Weighted Anderson clusters for a spin-½ Heisenberg strip with five sites, one square and three pentagons per cell

Each cell n ∈ ℤ has spins aₙ, bₙ, cₙ, dₙ and fₙ of length ½ (ħ = 1), and

H = Σₙ [aₙ·bₙ + dₙ·fₙ + aₙ·cₙ + cₙ·fₙ + bₙ·dₙ + cₙ·aₙ₊₁ + fₙ·cₙ₊₁ + dₙ·bₙ₊₁].

Bound the ground-state energy per cell, e, by sharing each coupling among its copies in a finite cluster, equally and then optimally.

Gaps come from the printed, rounded bounds.

If the translates of K add up to H, then e is at least K's lowest level. All bounds are verified and rounded outwards. On the consecutive sites b₁, c₁, d₁, f₁, a₂, b₂, c₂ (written b₁…c₂), equal shares give

K = a₂·b₂ + d₁·f₁ + a₂·c₂ + c₁·f₁ + b₁·d₁ + c₁·a₂ + f₁·c₂ + d₁·b₂.

The sectors of K begin at −3.1571 for total spin ½ (14 multiplets), −2.269 for 3/2 (14), −0.407 for 5/2 (6) and 2 for 7/2 (1). So e ≥ −3.158.

On a₁…c₂, equal shares give

K = (1/2) (a₁·b₁ + a₂·b₂ + a₁·c₁ + a₂·c₂) + d₁·f₁ + c₁·f₁ + b₁·d₁ + c₁·a₂ + f₁·c₂ + d₁·b₂.

The sectors of K begin at −3.1864 for total spin 0 (14 multiplets), −2.843 for 1 (28), −1.964 for 2 (20), −0.373 for 3 (7) and 2 for 4 (1). So e ≥ −3.187.

The lowest multiplet has ⟨a₁·b₁⟩ = −0.56 and ⟨a₂·b₂⟩ = −0.14; ⟨a₁·c₁⟩ = −0.19 and ⟨a₂·c₂⟩ = −0.32. To first order, moving part of a positive coupling to a copy with a higher mean raises the level, though the joint optimum need not follow this for every copy. Optimizing and rounding gives

K = 0.1 a₁·b₁ + 0.9 a₂·b₂ + d₁·f₁ + 0.3 a₁·c₁ + 0.7 a₂·c₂ + c₁·f₁ + b₁·d₁ + c₁·a₂ + f₁·c₂ + d₁·b₂.

The sectors of K begin at −3.1184 for total spin 0, −2.990 for 1, −2.070 for 2, −0.372 for 3 and 2 for 4. So e ≥ −3.119.

Matrix-product states of bond dimension χ give e ≤ −2.112 (χ = 2), −2.432 (χ = 4), −2.525 (χ = 8), −2.552 (χ = 16), −2.560 (χ = 32) and −2.563 (χ = 48). For 12 of the 31 clusters tried, picked by their results, the table has the lower bound with equal shares, that level's total spin, and the bound with optimized shares. A gap is the distance to −2.563 as a fraction of |e| ≈ 2.563.

cluster | spins | states | equal shares | total spin | gap | optimized | gap | time
b₁…c₂ | 7 | 128 | −3.158 | ½ | 23% | −3.158 | 23% | 0.02 s
d₁…a₃ | 8 | 256 | −2.843 | 1 | 11% | −2.843 | 11% | 0.02 s
a₁…d₂ | 9 | 512 | −3.126 | ½ | 22% | −2.987 | 17% | 0.08 s
b₁…f₂ | 9 | 512 | −3.126 | ½ | 22% | −2.987 | 17% | 0.08 s
c₁…a₃ | 9 | 512 | −2.957 | ½ | 15% | −2.833 | 11% | 0.06 s
d₁…b₃ | 9 | 512 | −2.906 | ½ | 13% | −2.762 | 7.8% | 0.04 s
f₁…c₃ | 9 | 512 | −2.957 | ½ | 15% | −2.833 | 11% | 0.06 s
b₁…a₃ | 10 | 1024 | −2.967 | 0 | 16% | −2.743 | 7.0% | 0.07 s
b₁…b₃ | 11 | 2048 | −2.999 | ½ | 17% | −2.714 | 5.9% | 0.2 s
f₁…a₄ | 12 | 4096 | −2.950 | 1 | 15% | −2.684 | 4.7% | 0.3 s
d₁…a₄ | 13 | 8192 | −2.751 | ½ | 7.3% | −2.659 | 3.7% | 0.5 s
d₁…b₄ | 14 | 16384 | −2.764 | 1 | 7.8% | −2.645 | 3.2% | 1 s

So −2.645 ≤ e ≤ −2.563. The lower bound comes from the row d₁…b₄, by a separate certificate that is not printed. Optimized, b₁…a₃ already beats the −2.751 of 13 spins with equal shares. The cluster a₁…d₂, which cuts c₀·a₁, f₀·c₁, d₀·b₁ on the left and d₂·f₂, c₂·f₂, c₂·a₃, d₂·b₃ on the right, leaves an optimized gap of 0.424, which is 2.1 times the 0.199 of d₁…b₃, which cuts c₁·f₁, b₁·d₁, c₁·a₂ on the left and a₃·c₃, b₃·d₃, f₂·c₃ on the right.

On d₁…b₄, the rounded shares below, listed from left to right, prove e ≥ −2.646. This cluster's −2.645 in the table above uses the shares before rounding. At the optimum, some state of the lowest level gives all copies of a term one mean. The means are uncertified.

term | copies' means at equal shares | new shares | common mean at the optimum | trial state
aₙ·bₙ | −0.09, −0.16, −0.57 | 0.27, 0.65, 0.08 | −0.295 | −0.294
dₙ·fₙ | −0.57, −0.16, −0.09 | 0.08, 0.65, 0.27 | −0.295 | −0.294
aₙ·cₙ | −0.37, −0.37 | 0.43, 0.57 | −0.289 | −0.297
cₙ·fₙ | −0.37, −0.37 | 0.57, 0.43 | −0.289 | −0.297
bₙ·dₙ | −0.61, −0.61 | 0.5, 0.5 | −0.421 | −0.376
cₙ·aₙ₊₁ | −0.36, −0.28 | 0.58, 0.42 | −0.370 | −0.344
fₙ·cₙ₊₁ | −0.28, −0.36 | 0.42, 0.58 | −0.370 | −0.344
dₙ·bₙ₊₁ | −0.27, −0.17, −0.27 | 0.17, 0.66, 0.17 | −0.315 | −0.318

Periodic rings have the uncertified energies per cell −2.6770 for 2 cells (below [−2.645, −2.563]) and −2.6027 for 3 (inside).

With coupling J on dₙ·bₙ₊₁, the cluster a₁…c₂ has these rounded best shares. The upper bounds use χ ≤ 16.

J | equal-share bound | shares of aₙ·bₙ | aₙ·cₙ | e ≥ | e ≤
0.25 | −2.874 | 0.6, 0.4 | 0.55, 0.45 | −2.869 | −2.420
0.5 | −2.948 | 0.44, 0.56 | 0.46, 0.54 | −2.945 | −2.446
1.5 | −3.494 | 0, 1 | 0.25, 0.75 | −3.328 | −2.763
2 | −3.829 | −0.1, 1.1 | 0.4, 0.6 | −3.575 | −3.081